Four protons and four neutrons in the 0g9/2 shell with a Gaussian force: bounds on the lowest I = 1, T = 0 level

Four protons and four neutrons occupy one j = 9/2 orbit, a finite basis of 20 states, as in the simplest model of ⁸⁸Ru on a ⁸⁰Zr core. In MeV,
H = −2 n₀ − 1.31 n₁ − 0.77 n₂ − 0.57 n₃ − 0.41 n₄ − 0.42 n₅ − 0.29 n₆ − 0.45 n₇ − 0.21 n₈ − 0.92 n₉,
where n_J counts the pairs of angular momentum J = 0, …, 9 (isospin 1 for even J, 0 for odd). The pair energies come, scaled and rounded, from an attraction ∝ exp(−r²/μ²) that is the same in all partial waves, with μ = 0.5 in units of the oscillator length. Bound E, the lowest of the 14 levels with total spin I = 1 and isospin T = 0.

Bounds are rounded outwards (lower ones down, upper ones up), and the certificate's collected terms down. Gaps and percentages come from the printed numbers.

⟨H⟩ depends only on the mean n_J ≥ 0, so minimizing it under any conditions that every state obeys bounds E from below. There are 8·7/2 = 28 pairs, so E ≥ 28·(−2) = −56. Written as a sum over pairs, T² fixes Y = n₀ + n₂ + n₄ + n₆ + n₈ at T(T + 1)/2 + 3·8·6/8 = 18. Likewise I² fixes X = 2 n₁ + 6 n₂ + 12 n₃ + 20 n₄ + 30 n₅ + 42 n₆ + 56 n₇ + 72 n₈ + 90 n₉ at I(I + 1) + 8·6·j(j + 1) = 2 + 1188 = 1190. These sum rules give −38.00, at n₀ = 503/36, n₈ = 145/36 and n₉ = 10.

The square of the rank-k multipole operator (k = 2, …, 9) can't be negative. Recoupled into pairs, it is G_k = 8 + 2 Σ R_k(J) n_J ≥ 0, with R_k(J) = −10(−1)^J{9/2 9/2 J; 9/2 9/2 k} (a 6j symbol). The isovector one (k ≥ 1) is G′_k = 24 + 2 (Σ_(J even) − 3 Σ_(J odd)) R_k(J) n_J ≥ 0. The SO(5) quasi-spin Casimir gives n₀ = [(8 − v)(18 − v)/4 + t(t + 1)]/10 at seniority v and reduced isospin t. State counting allows (v, t) = (6, 1) and (8, 0), with n₀ = 4/5 and 0, so n₀ ≤ 4/5.

Of these 18 inequalities the minimum violates ten. Each step imposes the violated one that raises the bound most. Only the closest runners-up are named, and bounds come from the unrounded minima.
1. Imposing n₀ ≤ 4/5 gives E ≥ −22.46, at n₀ = 4/5, n₂ ≈ 14.37, n₈ ≈ 2.83 and n₉ = 10. In its place, G₅ (which was −21) would give −28.72, G₉ (which was −20) would give −29.21 and G₇ (which was −20) would give −30.26.
2. G′₁ = 24 − (198 n₀ − 570 n₁ + 174 n₂ − 450 n₃ + 118 n₄ − 234 n₅ + 30 n₆ + 78 n₇ − 90 n₈ + 486 n₉)/99 is −49.4 there. Imposing G′₁ ≥ 0 gives E ≥ −21.23, at n₀ = 4/5, n₁ ≈ 3.47, n₂ ≈ 9.74, n₈ ≈ 7.46 and n₉ ≈ 6.53. In its place, G₉ (which was −9.3) would give −21.39, G₆ (which was −4.6) would give −21.75 and G′₃ (which was −8.0) would give −21.98.
3. G′₉ = 24 − (92378 n₀ + 226746 n₁ + 50388 n₂ + 81396 n₃ + 11628 n₄ + 11628 n₅ + 969 n₆ + 513 n₇ + 19 n₈ + 3 n₉)/46189 is −5.3 there. Imposing G′₉ ≥ 0 gives E ≥ −19.92, at n₀ = 4/5, n₁ ≈ 2.31, n₂ ≈ 9.74, n₅ ≈ 1.70, n₈ ≈ 7.46 and n₉ ≈ 5.99. In its place, G₃ (which was −9.1) would give −19.93.
4. G₃ = 8 − (6006 n₀ + 4550 n₁ + 2093 n₂ − 555 n₃ − 2429 n₄ − 2709 n₅ − 1120 n₆ + 1568 n₇ + 2940 n₈ − 1764 n₉)/3003 is −6.14 there. Imposing G₃ ≥ 0 gives E ≥ −19.56, at n₀ = 4/5, n₁ ≈ 2.98, n₂ ≈ 6.82, n₅ ≈ 0.717, n₆ ≈ 6.43, n₈ ≈ 3.95 and n₉ ≈ 6.30. In its place, G₉ (which was −0.31) would give −19.89.
5. G′₂ = 24 + (66 n₀ − 174 n₁ + 43 n₂ − 69 n₃ + n₄ + 57 n₅ − 32 n₆ + 96 n₇ − 12 n₈ − 108 n₉)/33 is −8.3 there. Imposing G′₂ ≥ 0 gives E ≥ −19.19, at n₀ = 4/5, n₁ ≈ 2.60, n₂ ≈ 6.28, n₄ ≈ 4.40, n₅ ≈ 1.28, n₈ ≈ 6.53 and n₉ ≈ 6.12. In its place, G₆ (which was −2.0) would give −19.54.
Now all 18 hold, and G′₉ is no longer tight. For a certificate, subtract the conditions with rounded multipliers, collect terms, and give all 28 pairs the lowest coefficient:
H ≥ H − 0.9586 (4/5 − n₀) − 0.07875 G′₁ − 0.1935 G₃ − 0.06719 G′₂ − 0.5003 (Y − 18) − 0.007827 (X − 1190)
≥ 12.5020 − 1.1316 n₀ − 1.1317 n₁ − 1.1316 n₂ − 0.9172 n₃ − 1.1316 n₄ − 1.1316 n₅ − 1.1022 n₆ − 0.9207 n₇ − 1.1316 n₈ − 1.1317 n₉
≥ 12.5020 − 28·1.1317 ≥ −19.19.
Leaving out one group at a time, the linear program falls to −21.33 without seniority, to −20.77 without the G′_k and to −19.92 without the odd-rank G_k, and can spare the even-rank G_k.

Trial states in this sector bound E from above. One of greatest G₂, with n_J ≈ 0.52, 1.29, 3.36, 1.83, 3.72, 1.84, 4.03, 1.92, 6.37, 3.12, gives E ≤ −14.89. The best I = 1, T = 0 vector in 2,556 determinants (2 s), with n_J ≈ 0.72, 1.34, 2.89, 1.29, 4.11, 1.74, 4.96, 2.29, 5.33, 3.33, gives E ≤ −15.22. The best vector's excess of 3.97 MeV over −19.19 comes from the certificate's terms (multiplier times value in the unrounded state), led by 0.07875·15.5 for G′₁ (31%), 0.1935·5.05 for G₃ (25%), 0.06719·11.6 for G′₂ (20%), 0.211·2.29 for n₇ (12%) and 0.2145·1.29 for n₃ (7%).

For O of the form a†a†a† (T1) or a†a†a (T2), the three-body terms of O†O + OO† ≥ 0 cancel, which leaves 49 matrix conditions on the n_J, of size ≤ 10. Step 5 violates 32, above all T2 at rank 11/2 and isospin 1/2. That one implies 13 n₀ + 9 n₁ − 17 n₂ + 120 n₃ − 8 n₄ + 64 n₅ + 8 n₆ + 33 n₇ + 12 n₈ − 39 n₉ ≥ 0, where step 5 has −187, and this cut alone gives −18.70. With all 49, a minimum (uncertified) has n_J ≈ 0.80, 1.82, 5.51, 0.81, 3.31, 1.40, 2.43, 0.96, 5.95, 5.01.
conditions | E ≥ | gap | time
sum rules | −38.00 | 1280% | <1 ms
linear program | −19.19 | 223% | 2 ms
+ T1 | −18.91 | 207% | 30 ms
+ T2 | −17.63 | 135% | 90 ms
Gaps to the upper bound are shares of the 1.78 MeV of binding below −13.44, the mean energy of all T = 0 states. So −17.63 ≤ E ≤ −15.22 MeV, with the lower bound from the T2 row, whose own certificate isn't printed.

Nearby spins have these numbers of levels, two lower bounds and upper bound.
I | levels | linear program | + T1, T2 | E ≤
0 | 16 | −21.35 | −19.55 | −19.44
1 | 14 | −19.19 | −17.63 | −15.22
2 | 41 | −20.79 | −19.33 | −18.58
3 | 39 | −20.26 | −18.81 | −16.85
4 | 62 | −20.67 | −19.22 | −17.92
5 | 54 | −20.12 | −18.67 | −17.12
6 | 72 | −20.47 | −19.04 | −17.53
7 | 60 | −19.91 | −18.46 | −16.96
The lowest T = 0 level lies at or below −19.44. Run on all 24 possible spins, listed or not, the linear program leaves I = 0, 2, 3, 4, 5, 6, 7, 8, 9 or 10 for it, the least bound among the rest being −19.19 at I = 1. Adding T1 and T2 proves that I = 0, the least bound among the rest being −19.33 at I = 2.